Closed-form bounds for a 15-site piece of the square lattice in the Hubbard model

The sites, with one orbital each, lie on a square grid:

 1   2
 3   4   5   6   7
     8   9  10  11
    12  13
    14  15

The 20 nearest-neighbour bonds are 1–2, 3–4–5–6–7, 8–9–10–11, 12–13, 14–15, 1–3, 2–4, 4–8, 5–9, 6–10, 7–11, 8–12, 9–13, 12–14 and 13–15. The Hamiltonian is H = −t Σ hᵢⱼ + U Σ nᵢ↑nᵢ↓, where hᵢⱼ = Σσ (c†ᵢσ cⱼσ + h.c.) hops along a bond. Here t = 1 and U = 12, so energies are in units of t.

We bracket E₀, the lowest energy of this finite lattice model with 15 electrons, from the bond graph and its spectrum. Working figures are rounded, while bounds come from interval arithmetic.

Bounds are rounded outwards (lower ones down, upper ones up), and working figures to the nearest. Gaps and percentages come from the printed bounds.

The graph is bipartite, with the eight sites 2, 3, 5, 7, 8, 10, 13 and 14 on one sublattice and seven on the other, so by Lieb's theorem the ground state has spin 1/2. Its adjacency matrix A has three zero eigenvalues, and the others are ±x, where y = x² solves y⁶ − 20y⁵ + 141y⁴ − 432y³ + 562y² − 284y + 48 = 0. So x = 2.94548, 2.13578, 2.09416, 1.23491, 0.66215 and 0.64314. Dropping the repulsion gives E₀ ≥ −2Σx ≥ −19.432.

At half filling the repulsion equals 6Σ(nᵢ − 1)². Give each site all of its repulsion and half of each hop. Its d neighbours act as one orbital with hopping √d/2, so that star's lowest energy is 3 − √(9 + d). With seven of degree 2, six of degree 3 and two of degree 4, E₀ ≥ −7×0.3167 − 6×0.4642 − 2×0.6056 = −6.2133.

Langer and Mattis's bound splits H − 45 by spin, into two copies of Tσ + 3Σsᵢ(nᵢσ − ½), where Tσ is one spin's hopping and sᵢ = 2nᵢ,−σ − 1 = ±1 is conserved. With s the diagonal matrix of those signs, each is at least −½tr√(A² + 9 − 3(As + sA)). Changing sign on one sublattice reverses only the last term, so by concavity it can be dropped:
E₀ ≥ 45 − tr√(A² + 9) ≈ 45 − 2(4.2043 + 3.6826 + 3.6586 + 3.2442 + 3.0722 + 3.0682) − 3×3 = −5.8602, and the certified bound is E₀ ≥ −5.861.

Counting closed walks avoids the eigenvalues. From tr A² = 40, Jensen's inequality gives E₀ ≥ 45 − 15√(8/3 + 9) ≥ −6.235. The graph has 20 bonds, 37 two-bond paths, 70 three-bond paths, 14 three-armed stars, six 4-cycles, 22 tailed 4-cycles and four 6-cycles, so tr A⁴ = 2×20 + 4×37 + 8×6 = 236 and tr A⁶ = 2×20 + 12×37 + 6×70 + 12×14 + 48×6 + 12×22 + 12×4 = 1672. The Gauss rule with these moments of y = x² has nodes at the roots of 485y² − 3910y + 2796, 0.793 and 7.269, with weights 10.660 and 4.340. It can only overestimate √(y + 9), whose fourth derivative is negative, so E₀ ≥ −5.865, which recovers 99% of the 0.374 that Jensen lost.

For upper bounds, let the two spins fill the negative levels of −A with opposite staggered potentials ±Δ. At Δ = 5.8, with ω = √(x² + Δ²), each eigenvalue ±x contributes −x²/ω to the hopping energy and Δ/ω to the total staggered moment.

x | eigenvalues | ω | x²/ω | Δ/ω
2.94548 | 2 | 6.50506 | 1.33371 | 0.89161
2.13578 | 2 | 6.18074 | 0.73803 | 0.93840
2.09416 | 2 | 6.16648 | 0.71118 | 0.94057
1.23491 | 2 | 5.93001 | 0.25717 | 0.97808
0.66215 | 2 | 5.83767 | 0.07511 | 0.99355
0.64314 | 2 | 5.83555 | 0.07088 | 0.99391
0.00000 | 3 | 5.80000 | 0.00000 | 1.00000

The hopping energy is −6.37216, and the moment per site is m = 0.964816. Each site's double occupancy is (1 − mᵢ²)/4, and uneven moments only lower the total, so this spin-density wave's repulsion is at most 45(1 − m²) ≈ 3.11085, and E₀ ≤ −3.261. A self-consistent unrestricted determinant reaches −3.264, with |n↑ − n↓| = 0.97 (1, 2, 3, 7, 11, 14, 15), 0.96 (5, 6, 8, 10, 12, 13) and 0.95 (4, 9) on the sites in brackets.

A product of singlets puts the two-electron ground state on 1–3, 4–8, 5–9, 6–10, 7–11, 12–14 and 13–15 (6 − √40 = −0.32456 each), and leaves one electron on site 2. The other 13 bonds average to zero, so E₀ ≤ −2.271.

With the unrestricted determinant, −5.861 ≤ E₀ ≤ −3.264, a gap of 80% of that state's binding energy from separate sites. The ground state is also a trial state at any other U′, with energy E₀ + (U′ − 12)D, where D = Σ⟨nᵢ↑nᵢ↓⟩. Langer and Mattis's bound is −10.382 at U′ = 5 and −1.948 at U′ = 40.5, so (−1.948 + 3.264)/28.5 ≤ D ≤ (−3.264 + 10.382)/7. The mean double occupancy D/15 therefore lies between 0.003 and 0.068.